Quantum Max Cut on a bipartite graph with 11 vertices and 18 edges

On 11 qubits, hᵢⱼ = (1 − SWAPᵢⱼ)/2 projects on a singlet. Bound the top eigenvalue λ of Σ hᵢⱼ over the 18 edges 1–2, 1–10, 2–3, 2–9, 3–4, 3–8, 3–11, 4–5, 4–9, 5–6, 6–7, 6–9, 7–8, 7–10, 7–11, 8–9, 9–10, 9–11.

Bounds are rounded outwards (lower ones down, upper ones up). Percentages come from the printed bounds, and the share of λ that the cut achieves is rounded down.

Any state's score bounds λ from below. A maximum cut, {1,3,5,7,9} | {2,4,6,8,10,11}, takes every edge, and scores 18/2 as a product state. Singlets on the matching 1–10, 3–11, 4–5, 6–7, 8–9 leave 1/4 on the other edges, and score 5 + 13/4 = 8.25.

From above, a star of d edges has Σh ≤ (d+1)/2, so the positive parts of 2⟨h⟩ − 1 form a fractional matching. Its dual, yᵢ + yⱼ ≥ 1 with y = 1 on {1,3,5,7,9} (0 elsewhere), gives λ ≤ (18 + 5)/2 = 11.5.

Squares of Hermitian operators are nonnegative, and expand by h² = h and {hᵢⱼ, hᵢₖ} = (hᵢⱼ + hᵢₖ − hⱼₖ)/2. Images are under the 8 symmetries generated by (8 11), (1 5)(2 4)(6 10) and (1 5)(2 6)(3 7)(4 10).
  (3 − 2(h₁,₂ + h₁,₁₀))² = 9 − 6(h₁,₂ + h₁,₁₀) − 2h₂,₁₀, weight 35, 2 images
  (5 − 2(h₂,₃ + h₃,₄ + h₃,₈ + h₃,₁₁))² = 25 − 10(h₂,₃ + h₃,₄ + h₃,₈ + h₃,₁₁) − 2(h₂,₄ + h₂,₈ + h₂,₁₁ + h₄,₈ + h₄,₁₁ + h₈,₁₁), weight 21, 2 images
  (7 − 2(h₂,₉ + h₄,₉ + h₆,₉ + h₈,₉ + h₉,₁₀ + h₉,₁₁))² ≤ 49 − 14(h₂,₉ + h₄,₉ + h₆,₉ + h₈,₉ + h₉,₁₀ + h₉,₁₁) (non-edges dropped), weight 15
The weighted sum is ≥ 0, with constant 2×35×9 + 2×21×25 + 15×49 = 2415. Dropping non-edges, each coefficient of −h should reach 210:
  1–2, 1–10, 4–5, 5–6: 35×6 = 210
  2–3, 3–4, 6–7, 7–10: 21×10 = 210
  2–9, 4–9, 6–9, 9–10: 15×14 = 210
  3–8, 3–11, 7–8, 7–11: 21×10 = 210
  8–9, 9–11: 15×14 = 210
So λ ≤ 2415/210 = 11.5.

Diagonalization certifies 11.10517 ≤ λ ≤ 11.10518. Measured from the lower end, the stars are 3.6% off and these squares 3.6%. At level k of a hierarchy, a semidefinite program finds the best sum of squares of degree-k polynomials in Paulis or swaps:
  Pauli level 1 (18 moments): λ ≤ 18.0001, 62% off
  swap level 1 (222 moments): λ ≤ 11.1756, 0.63% off
  Pauli level 2 (222 moments, 0.2 s): λ ≤ 11.1292, 0.22% off
  swap level 1 plus products of two edges (777 moments, 1 s): λ ≤ 11.10521, <0.001% off

Uncertified ⟨h⟩ at swap level 1 (in brackets, the top eigenstate), for one edge of each symmetry class: 0.72 (0.71) on 1–2, 0.58 (0.58) on 2–3, 0.56 (0.56) on 2–9, 0.64 (0.63) on 3–8, 0.59 (0.58) on 8–9.

Total spin 11/2 scores 0. For each lower total spin S, the top eigenvalue, and its bound from swap level 1 with ⟨hS²⟩ = S(S+1)⟨h⟩ imposed:
  S = 9/2, irrep [10,1], dimension 11 − 1 = 10: x/2 ≈ 3.930, where x³ − 13x² + 46x − 44 = 0; bound 3.930
  S = 7/2, irrep [9,2], dimension 55 − 11 = 44: 6.741; bound 6.820
  S = 5/2, irrep [8,3], dimension 165 − 55 = 110: 8.870; bound 9.014
  S = 3/2, irrep [7,4], dimension 330 − 165 = 165: 10.235; bound 10.436
  S = 1/2, irrep [6,5], dimension 462 − 330 = 132: 11.105; bound 11.159
Only S = 1/2 has a bound reaching λ.

By the printed squares alone, the cut achieves 9/11.5 ≥ 78.2% of λ.